A sum of squares for a Heisenberg magnet on a graph of seven sites and twelve bonds

Site i has spin sᵢ and spin vector Sᵢ (ħ = 1). Enclose the lowest eigenvalue E₀ of
  (a) H = 2S₁·S₂ + 2S₁·S₃ + 2S₁·S₄ + S₂·S₅ + S₂·S₆ + S₃·S₅ + S₃·S₆ + S₄·S₅ + S₄·S₆ + 2S₅·S₆ + S₅·S₇ + S₆·S₇, with all spins 1/2
  (b) H = 2S₁·S₂ + 3S₁·S₃ + 3S₁·S₄ + 3S₂·S₅ + 3S₂·S₆ − S₃·S₅ + 3S₃·S₆ + 3S₄·S₅ − S₄·S₆ − S₅·S₆ − S₅·S₇ − S₆·S₇, with all spins 1/2

Bounds are rounded outwards (lower ones down, upper ones up). Percentages come from the rounded numbers as printed.

(a) The aim is to write the energy as a constant plus squares A†A, whose means cannot be negative. Write [i j] for 4Sᵢ·Sⱼ. For spins ½, [i j]² = 3 − 2[i j] and [i j][j k] + [j k][i j] = 2[i k]. H is unchanged by the site permutations (2 3 4), (2 3) and (5 6). Average the ground state over the group that these generate, and write ≃ between operators that then have equal means. Let K = 4H ≃ 6[1 2] + 6[2 5] + 2[5 6] + 2[5 7], and take
  A₁ = [2 3] − [2 7]
    A₁² = 6 − 2[2 3] − 2[3 7] − 2[2 7] ≃ 6 − 2[2 3] − 4[2 7]
  A₂ = 5 + [1 2] + [1 3] + [1 4]
    A₂² = 34 + 8[1 2] + 8[1 3] + 8[1 4] + 2[2 3] + 2[2 4] + 2[3 4] ≃ 34 + 24[1 2] + 6[2 3]
  A₃ = 5 + [2 5] + [3 5] + [4 5] + 2[5 6] + [5 7]
    A₃² = 49 + 8[2 5] + 8[3 5] + 8[4 5] + 12[5 6] + 8[5 7] + 2[2 3] + 2[2 4] + 4[2 6] + 2[2 7] + 2[3 4] + 4[3 6] + 2[3 7] + 4[4 6] + 2[4 7] + 4[6 7] ≃ 49 + 36[2 5] + 12[5 6] + 12[5 7] + 6[2 3] + 6[2 7]
Let W = 3A₁² + 3A₂² + 2A₃², and compare it with the energy term by term:
operator | coefficient in W | in 12K
[1 2] | 3·24 = 72 | 72
[2 5] | 2·36 = 72 | 72
[5 6] | 2·12 = 24 | 24
[5 7] | 2·12 = 24 | 24
[2 3] | 3·(−2) + 3·6 + 2·6 = 24 | 0
[2 7] | 3·(−4) + 2·6 = 0 | 0
1 | 3·6 + 3·34 + 2·49 = 218 | 0
So 12K ≃ W − 218 − 24[2 3]. As ⟨W⟩ ≥ 0 and each bracket is −3 or 1, 4E₀ ≥ (−218 − 24)/12 = −121/6 ≥ −20.1667.

For an upper bound, take the state with
  S₂ + S₃ + S₄ + S₇ (spin 2) and S₁ + S₅ + S₆ (spin 3/2) coupled to spin 1/2 up, with scalar product −9/2 and ⟨S₁ᶻ⟩ = ⟨S₅ᶻ⟩ = ⟨S₆ᶻ⟩ = −1/6, ⟨S₂ᶻ⟩ = ⟨S₃ᶻ⟩ = ⟨S₄ᶻ⟩ = ⟨S₇ᶻ⟩ = 1/4
In a group of sites at its largest spin p, Sᵢ acts as sᵢ/p times the group's spin, and an inner bond gives sᵢsⱼ. The moments follow from a rule: if spins p and q are coupled to total spin S with Sᶻ = S, the first has the mean z component [S(S+1) + p(p+1) − q(q+1)]/(2S + 2). This gives ⟨H⟩ = 2·(−3/8) + 2·(−3/8) + 2·(−3/8) − 3/8 − 3/8 − 3/8 − 3/8 − 3/8 − 3/8 + 2·(1/4) − 3/8 − 3/8 = −19/4 = −4.75.

Hence −5.0417 ≤ E₀ ≤ −4.75, a gap of 6.1% of the trial energy's depth below the spectrum's mean (at 0). Numerically (uncertified) E₀ ≈ −4.9418, so the upper bound has 66% of the slack.

(b) H is unchanged by the site permutation (3 4)(5 6). Average the ground state over the group that this generates, and write ≃ between operators that then have equal means. Let K = 4H ≃ 2[1 2] + 6[1 3] + 6[2 5] − 2[3 5] + 6[3 6] − [5 6] − 2[5 7], and take
  A₁ = 8 + [1 2] + 2[2 5] + 2[2 6]
    A₁² = 91 + 14[1 2] + 24[2 5] + 24[2 6] + 4[1 5] + 4[1 6] + 8[5 6] ≃ 91 + 14[1 2] + 48[2 5] + 8[1 5] + 8[5 6]
  A₂ = 9 − 7[1 6] − 3[4 6] − 3[5 6] − [6 7]
    A₂² = 285 − 224[1 6] − 72[4 6] − 72[5 6] − 20[6 7] + 42[1 4] + 42[1 5] + 14[1 7] + 18[4 5] + 6[4 7] + 6[5 7] ≃ 285 − 182[1 5] − 72[3 5] − 72[5 6] − 14[5 7] + 42[1 3] + 14[1 7] + 18[3 6] + 6[3 7]
  A₃ = [1 7] − [3 7] − 3[6 7]
    A₃² = 33 − 2[1 7] − 2[1 3] − 6[1 6] − 2[3 7] + 6[3 6] − 18[6 7] ≃ 33 − 2[1 7] − 2[1 3] − 6[1 5] − 2[3 7] + 6[3 6] − 18[5 7]
  A₄ = 3 + [1 4] + [1 5] + [4 5]
    A₄² = 18 + 6[1 4] + 6[1 5] + 6[4 5] ≃ 18 + 6[1 3] + 6[1 5] + 6[3 6]
Let W = 9A₁² + 2A₂² + 6A₃² + 60A₄²:
operator | in W | in 72K
[1 2] | 9·14 = 126 | 144
[1 3] | 2·42 + 6·(−2) + 60·6 = 432 | 432
[2 5] | 9·48 = 432 | 432
[3 5] | 2·(−72) = −144 | −144
[3 6] | 2·18 + 6·6 + 60·6 = 432 | 432
[5 6] | 9·8 + 2·(−72) = −72 | −72
[5 7] | 2·(−14) + 6·(−18) = −136 | −144
[1 5] | 9·8 + 2·(−182) + 6·(−6) + 60·6 = 32 | 0
[1 7] | 2·14 + 6·(−2) = 16 | 0
[3 7] | 2·6 + 6·(−2) = 0 | 0
1 | 9·91 + 2·285 + 6·33 + 60·18 = 2667 | 0
So 72K ≃ W − 2667 + 18[1 2] − 8[5 7] − 32[1 5] − 16[1 7]. Thus 4E₀ ≥ (−2667 − 54 − 8 − 32 − 16)/72 = −2777/72 ≥ −38.5695.

For an upper bound, take 2a + 3b + 3c, where a = (1,2)(3,6)(4,5), b = (1,3)(2,6)(4,5), c = (1,4)(2,5)(3,6) are products of singlets (↑↓ − ↓↑)/√2, with the free spin up. Between two of them, Sᵢ·Sⱼ is −3/4 or 3/4 times the overlap if their bonds link i to j in an odd or even number of steps, and otherwise 0. So
  ⟨a|H|a⟩ = (3/4)(−2 − 3 − 3) = −6
  ⟨a|b⟩ = 1/2, ⟨a|H|b⟩ = (3/8)(−2 − 3 − 3 − 3 − 3) = −21/4
  ⟨a|c⟩ = 1/2, ⟨a|H|c⟩ = (3/8)(−2 − 3 − 3 − 3 − 3) = −21/4
  ⟨b|H|b⟩ = (3/4)(−3 − 3 − 3) = −27/4
  ⟨b|c⟩ = 1/4, ⟨b|H|c⟩ = (3/16)(−2 − 3 − 3 − 3 − 3 + 1 − 3 − 3 + 1 − 1) = −57/16
  ⟨c|H|c⟩ = (3/4)(−3 − 3 − 3) = −27/4
and ⟨H⟩ = [4·(−6) + 12·(−21/4) + 12·(−21/4) + 9·(−27/4) + 18·(−57/16) + 9·(−27/4)]/[4 + 12·(1/2) + 12·(1/2) + 9 + 18·(1/4) + 9] = −2685/308 ≤ −8.7175.

Hence −9.6424 ≤ E₀ ≤ −8.7175, a gap of 11% of the trial energy's depth below the spectrum's mean (at 0). Numerically E₀ ≈ −8.9493, so the lower bound has 75% of the slack.